An electron in an island with two mirror planes and 11 facets

In nm, the crystal is cut out by z ≥ 0, y ≤ 6, x + z ≤ 6, x + y + z ≤ 10 and y + 2z ≤ 11, with their images under sign changes of x and y. Bound the lowest eigenvalue λ of the continuum −∇² with hard walls, and the confinement energy 38.1λ/m meV for an effective mass of m = 0.04 electron masses.

Bounds are rounded outwards (lower ones down, upper ones up). Gaps, percentages and energies in meV come from the printed bounds.

facet | copies | corners | area | distance from (0, 0, 5/2) | copies×area/distance
z = 0 | 1 | (−6, −4, 0), (−4, −6, 0), (4, −6, 0), (6, −4, 0), (6, 4, 0), (4, 6, 0), (−4, 6, 0), (−6, 4, 0) | 136 | 5/2 | 272/5
y = 6 | 2 | (−4, 6, 0), (−3/2, 6, 5/2), (3/2, 6, 5/2), (4, 6, 0) | 55/4 | 6 | 55/12
x + z = 6 | 2 | (6, −4, 0), (6, 4, 0), (5/2, 4, 7/2), (1/2, 0, 11/2), (5/2, −4, 7/2) | 36√2 | 7√2/4 | 288/7
x + y + z = 10 | 4 | (6, 4, 0), (4, 6, 0), (3/2, 6, 5/2), (5/2, 4, 7/2) | 6√3 | 5√3/2 | 48/5
y + 2z = 11 | 2 | (−1/2, 0, 11/2), (1/2, 0, 11/2), (5/2, 4, 7/2), (3/2, 6, 5/2), (−3/2, 6, 5/2), (−5/2, 4, 7/2) | 10√5 | 6√5/5 | 50/3

The volume is 340/3 + 55 + 84 + 60 + 40 = 1057/3, and a ball of that volume has a lower level (Faber–Krahn), so λ ≥ 0.5141. A trial state that is constant on scaled copies of the surface gives λ ≤ π²Σ(area/distance)/(3×volume) ≈ π²×126.39/(3×352.33), at most 1.181.

The section at height z has the area S = 136 − 24z for 0 ≤ z ≤ 5/2, 166 − 36z for 5/2 ≤ z ≤ 7/2 and 264 − 92z + 8z² for 7/2 ≤ z ≤ 11/2. By Faber–Krahn in the plane it costs at least V = (2.4048255…)²π/S, so the lowest level of −f″ + Vf is a lower bound. With each slab's least V, integrate −f″ + Vf = 0.653f downwards from f(11/2) = 0:

down to z | largest S | V ≥ | −f′/f
5.25 | 1.500 | 12.1 | 4.91
5 | 4.000 | 4.54 | 2.72
4.75 | 7.500 | 2.42 | 1.90
4.5 | 12.00 | 1.51 | 1.44
4.25 | 17.50 | 1.03 | 1.13
4 | 24.00 | 0.757 | 0.901
3.75 | 31.50 | 0.576 | 0.720
3.5 | 40.00 | 0.454 | 0.567
3.25 | 49.00 | 0.370 | 0.434
3 | 58.00 | 0.313 | 0.314
2.75 | 67.00 | 0.271 | 0.202
2.5 | 76.00 | 0.239 | 0.093
2.25 | 82.00 | 0.221 | −0.016
2 | 88.00 | 0.206 | −0.129
1.75 | 94.00 | 0.193 | −0.254
1.5 | 100.0 | 0.181 | −0.398
1.25 | 106.0 | 0.171 | −0.578
1 | 112.0 | 0.162 | −0.822
0.75 | 118.0 | 0.153 | −1.20
0.5 | 124.0 | 0.146 | −1.90
0.25 | 130.0 | 0.139 | −3.90
0 | 136.0 | 0.133 | −303

With no node, λ ≥ 0.653. Among states even under x → −x and y → −y, Liu's Crouzeix–Raviart bound (9824 faces) puts the first two levels above 0.741 and 1.26. Given the second, Lehmann–Goerisch turns each Ritz upper bound into a lower one, here with polynomials on 82 tetrahedra:

degree | functions | lower | upper | gap/upper | time
2 | 96 | 0.794 | 0.854 | 7.0% | 20 ms
3 | 337 | 0.8318 | 0.8334 | 0.19% | 40 ms
4 | 816 | 0.83270 | 0.83290 | 0.024% | 0.1 s
6 | 2816 | 0.832822 | 0.832845 | 0.0028% | 0.6 s

With 0.832822 ≤ λ ≤ 0.832845, the energy is 793.262 to 793.285 meV, of which Faber–Krahn proves 62% and the slices 78%. The lowest level that is odd under x → −x lies in [1.4707, 1.4732], by the same method, so it is 607.5 to 610.0 meV higher. The lowest level that is odd under y → −y lies in [1.15784, 1.15850], by the same method, so it is 309.55 to 310.21 meV higher.